Inner projections for two electrons on a sphere around a magnetic monopole

Two electrons on a sphere that is pierced evenly by three flux quanta have H = ½(π₁² + π₂²) + V, with V = 8/r along the chord r, for unit radius. For a radius of 8 bohr the energy is E/64 hartree. The π are kinetic momenta, every Landau level is kept, and there is no Zeeman term. E is the third level with total angular momentum 0, whose states are spatially antisymmetric.

Bounds are rounded outwards (lower ones down, upper ones up). Gaps come from the printed numbers.

Write the state as f(r) times the free state in the lowest Landau level. On f, H = 3/2 + K + V, and means ⟨…⟩ have the weight r⁷ on [0, 2]. Here Krᵏ = ¼k(k + 8) rᵏ − k(k + 6) rᵏ⁻², so Kr = −7/r + (9/4)r, Kr² = −16 + 5r² and Kr³ = −27r + (33/4)r³. Its levels are 0, 5, 12, 21, 32, … ⟨Krᵏ⟩ = 0 and ⟨r⟩ = 16/9 give ⟨r⁻¹⟩ = 4/7, ⟨r²⟩ = 16/5, ⟨r³⟩ = 64/11, ⟨r⁴⟩ = 32/3, ⟨r⁵⟩ = 256/13, ⟨r⁶⟩ = 256/7, ⟨r⁷⟩ = 1024/15, ⟨r⁸⟩ = 128 and ⟨r⁹⟩ = 4096/17.

Schwarz's inequality gives V ≥ |g⟩⟨g|/⟨g²/V⟩ for any g. Choosing g = (K − ε)f makes this weaker repulsion solvable: it lifts as many of K's levels above ε as the quadratic form G = ⟨fg⟩ + ⟨g²/V⟩ has negative directions. Try f = 1 − (3/4)r² + (21/160)r⁴, with Kf = 12 − 9r² + (63/40)r⁴ and 1/V = r/8:
⟨f²⟩ = ⟨1 − (3/2)r² + (33/40)r⁴ − (63/320)r⁶ + (441/25600)r⁸⟩ = 1 − 24/5 + 44/5 − 36/5 + 441/200 = 1/200
⟨rf²⟩ = ⟨r − (3/2)r³ + (33/40)r⁵ − (63/320)r⁷ + (441/25600)r⁹⟩ = 16/9 − 96/11 + 1056/65 − 336/25 + 1764/425 = 3964/546975.
So G = (991/1093950)(ε − 12)² − (1/200)(ε − 12), negative from 12.000 to 17.519. Hence E − 3/2 ≥ 17.519.

At ε = 17.917, one of three levels must be lifted:
f = 1 − 14.978r + 16.82r² − 4.8476r³
g = 104.846/r − 287.037 + 365.545526r − 217.26394r² + 46.8617492r³
⟨fg⟩ ≈ −0.7556801
⟨g²/V⟩ ≈ 0.7556447.
G ≈ −0.0000354 < 0, so E − 3/2 ≥ 17.917. Bazley's projection on 3, 4, 8, 16 and 32 of K's eigenfunctions gives 17.881, 17.999, 18.01548, 18.0157187 and 18.015721703.

Building f from the first n of 1, r, r², …, with Rayleigh–Ritz in the same, encloses E − 3/2. Gaps are relative to V's shift of this level, about 6.02.
n | lower | upper | gap | time
6 | 18.0157204 | 18.0157220 | 2.7×10⁻⁵% | 20 ms
8 | 18.01572173511 | 18.01572173512 | 1.7×10⁻¹⁰% | 30 ms
So 19.51572173511 ≤ E ≤ 19.51572173512.